A lower bound worked in full for HMgNH, (3e, 3o)

The model geometry is planar Cs, with these bond lengths in Å: Mg–N 1.89; N–H1 1.00; Mg–H2 1.69. Angles: N–Mg–H2 180°, H1–N–Mg 162°. H is the Coulomb Hamiltonian of 3 electrons in the 3 natural orbitals of a ²A′ CASSCF/cc-pVDZ solution, with 9 inner orbitals (8 a′, 1 a″) kept full.

Orbitals (Cs labels; outer means beyond the valence shells):
1 (a″): N 2pπ
2 (a′): N 2p
3 (a″): partly outer N p

With E_pq = Σ_σ a†_pσ a_qσ, and leaving out the constant energy of the nuclei and inner orbitals, H = Σ h_pq E_pq + ½ Σ (pq|rs)(E_pq E_rs − δ_qr E_ps). The integrals below, rounded to whole millihartrees (mEh), define this finite model, whose lower bounds say nothing about the continuum. Those not related to them by permutation symmetry are zero.
h₁₁ = −1454, h₂₂ = −1503, h₃₃ = −670, h₁₃ = 328
(11|11) = 575, (22|22) = 628, (33|33) = 468, (11|22) = 542, (11|33) = 500, (22|33) = 478
(12|12) = 29, (13|13) = 133, (23|23) = 14
(11|13) = −167, (12|23) = −11, (13|22) = −164, (13|33) = −147

Enclose its lowest doublet energy E by a trial state and a certificate short enough to check.

Energy bounds are rounded outwards (lower ones down, upper ones up), and floors on eigenvalues and the certificate's constant are rounded down. Gaps come from the printed energies.

The determinant Φ with occupations |210⟩ has E₀ = 2h₁₁ + h₂₂ + (11|11) + 2(11|22) − (12|12) = −2781. These orthogonal functions have its spin:
E₃₁²Φ/2, with coupling to Φ (13|13) = 133, lies −2h₁₁ + 2h₃₃ − (11|11) + (33|33) − 2(11|22) + 2(22|33) + (12|12) − (23|23) = 1348 above it
E₂₁E₃₂Φ, with squared norm 2 and coupling to Φ −h₁₃ − (11|13) + 2(12|23) − (13|22) = −19
On Φ and these, H − E₀ has the lower triangle [0; 133, 1348; −19, −6, 1259]. The coefficients 1, −0.1, 0.01 give E ≤ −2781 − 13.3621/1.0102 ≤ −2794.22. Full CI, which is numerically exact, gives E ≤ −2794.373, so the correlation energy E₀ − E is 13.373 mEh.

On 3 electrons, H is a sum over pairs of K = (h + h′)/2 + v, where h and h′ act on the pair's two electrons and v is their repulsion. A doublet has on average 1.5 singlet and 1.5 triplet pairs. Each costs at least K's lowest eigenvalue for its spin (the D condition). The normalized pair 11 has 2×(−1454)/2 + 575 = −879.0, and 12 has (−1454 − 1503)/2 + 542 ± 29. Here are K's blocks, as rounded lower triangles, each with a floor on its eigenvalues that was proved by exact elimination.
Singlet 11, 13, 22, 33: [−879.0; −4.2, −429.0; 29.0, −15.6, −875.0; 133.0, 24.0, 14.0, −202.0] ≥ −919.5
Singlet 12, 23: [−907.5; −11.0, −594.5] ≥ −907.9
Triplet 12, 23: [−965.5; −11.0, −622.5] ≥ −965.9
Triplet 13: −695.0
So E ≥ −1.5×919.5 − 1.5×965.9 = −2828.1, a gap of 252% of the correlation energy.

Holes give the Q condition. The full shell has the Fock elements F₁₁ = −1454 + 575 + 2×542 − 29 + 2×500 − 133 = 1043, F₂₂ = −1503 + 628 + 2×542 − 29 + 2×478 − 14 = 1122, F₃₃ = −670 + 468 + 2×500 − 133 + 2×478 − 14 = 1607 and F₁₃ = −303, and the energy tr(h + F) = 145. Its 3 holes have −F for h and the same repulsion, and form 1.5 singlet and 1.5 triplet pairs.
Singlet 11, 13, 22, 33: [−468.0; −21.9, −692.0; 29.0, −15.6, −494.0; 133.0, 6.4, 14.0, −1139.0] ≥ −1164.8
Singlet 12, 23: [−511.5; −23.5, −872.5] ≥ −874.1
Triplet 12, 23: [−569.5; 1.5, −900.5] ≥ −900.6
Triplet 13: −958.0
So E ≥ 145 − 1.5×1164.8 − 1.5×958.0 = −3039.2, a gap of 1831%.

Subtracting squares first does better. Let γ_pq = ⟨E_pq⟩ and Γ_pq,rs = Σ_στ ⟨a†_pσ a†_qτ a_sτ a_rσ⟩ = Γ_qp,sr = Γ_rs,pq in a real state, so that ⟨H⟩ = Σ h_pq γ_pq + ½ Σ (pr|qs) Γ_pq,rs. ‖B‖² is ⟨B†B⟩ summed over any spin components, P†_pq = a†_p↑a†_q↓ + a†_q↑a†_p↓ (one term if p = q), and σ_pq = a†_p σ a_q with Pauli's matrices.
s₁ = ‖σ₁₃ − 0.1σ₃₁ + 0.03σ₂₂‖² = 0.03γ₁₁ + 0.0027γ₂₂ + 3γ₃₃ − 2.02Γ₁₃,₁₃ − 1.01Γ₁₃,₃₁ − 0.0027Γ₂₂,₂₂ + 0.6Γ₁₁,₃₃ − 0.108Γ₁₂,₂₃ − 0.054Γ₁₂,₃₂
s₂ = ‖P†₂₂ + 0.33P†₁₁ + 0.03P†₃₃‖² = 1.1098 − 0.1089γ₁₁ − γ₂₂ − 0.0009γ₃₃ + 0.05445Γ₁₁,₁₁ + 0.5Γ₂₂,₂₂ + 0.00045Γ₃₃,₃₃ + 0.33Γ₁₁,₂₂ + 0.0099Γ₁₁,₃₃ + 0.03Γ₂₂,₃₃
s₃ = ‖P†₁₂‖² = 2 − γ₁₁ − γ₂₂ + Γ₁₂,₁₂ + Γ₁₂,₂₁
s₄ = ‖P†₁₁ − 0.46P†₁₃ + 0.1P†₃₃‖² = 1.4332 − 1.2116γ₁₁ − 0.2216γ₃₃ + 1.012γ₁₃ + 0.5Γ₁₁,₁₁ + 0.2116Γ₁₃,₁₃ + 0.2116Γ₁₃,₃₁ + 0.005Γ₃₃,₃₃ − 0.92Γ₁₁,₁₃ + 0.1Γ₁₁,₃₃ − 0.092Γ₁₃,₃₃

In ⟨H⟩ − 211.5s₁ − 84.8s₂ − 15.1s₃ − 21.8s₄, these coefficients change:
constant: −1.1098×84.8 − 2×15.1 − 1.4332×21.8 ≥ −155.56
γ₁₁: −1454 − 0.03×211.5 + 0.1089×84.8 + 15.1 + 1.2116×21.8 ≈ −1409.6
γ₂₂: −1503 − 0.0027×211.5 + 84.8 + 15.1 ≈ −1403.67
γ₃₃: −670 − 3×211.5 + 0.0009×84.8 + 0.2216×21.8 ≈ −1299.59
γ₁₃: 656 − 1.012×21.8 ≈ 633.94
Γ₁₁,₁₁: 287.5 − 0.05445×84.8 − 0.5×21.8 ≈ 271.98
Γ₁₂,₁₂: 542 − 15.1 = 526.9
Γ₁₂,₂₁: 29 − 15.1 = 13.9
Γ₁₃,₁₃: 500 + 2.02×211.5 − 0.2116×21.8 ≈ 922.62
Γ₁₃,₃₁: 133 + 1.01×211.5 − 0.2116×21.8 ≈ 342
Γ₂₂,₂₂: 314 + 0.0027×211.5 − 0.5×84.8 ≈ 272.17
Γ₃₃,₃₃: 234 − 0.00045×84.8 − 0.005×21.8 ≈ 233.85
Γ₁₁,₁₃: −334 + 0.92×21.8 ≈ −313.94
Γ₁₁,₂₂: 29 − 0.33×84.8 ≈ 1.02
Γ₁₁,₃₃: 133 − 0.6×211.5 − 0.0099×84.8 − 0.1×21.8 ≈ 3.08
Γ₁₂,₂₃: −22 + 0.108×211.5 ≈ 0.84
Γ₁₂,₃₂: −328 + 0.054×211.5 ≈ −316.58
Γ₁₃,₃₃: −294 + 0.092×21.8 ≈ −291.99
Γ₂₂,₃₃: 14 − 0.03×84.8 ≈ 11.46
Sharing each, unrounded, among its equal moments gives new integrals, and a new K.
Singlet 11, 13, 22, 33: [−865.63; 2.14, −89.98; 1.02, −15.56, −859.33; 3.08, 17.66, 11.46, −831.89] ≥ −865.92
Singlet 12, 23: [−865.83; 0.62, −859.63] ≥ −865.90
Triplet 12, 23: [−893.63; 0.23, −887.63] ≥ −893.65
Triplet 13: at least −773.99
So E ≥ −155.56 − 1.5×865.92 − 1.5×893.65 ≥ −2794.92, a gap of 4.1%, and with the short trial state −2794.92 ≤ E ≤ −2794.22.

What each square buys, with the weights optimized afresh each time:
square | E ≥ with those up to it | E ≥ with all but it
s₁ | −2818.2 | −2806.6
s₂ | −2806.0 | −2818.2
s₃ | −2797.4 | −2806.0
s₄ | −2794.9 | −2797.4

A semidefinite program over all squares of aa, a†a† and a†a (DQG) certifies −2794.599 (a gap of 1.7%, in 0.04 s). Adding T1 and T2′, the sums of two squares of cubic operators whose three-electron terms cancel, gives −2794.374 (exact but for rounding).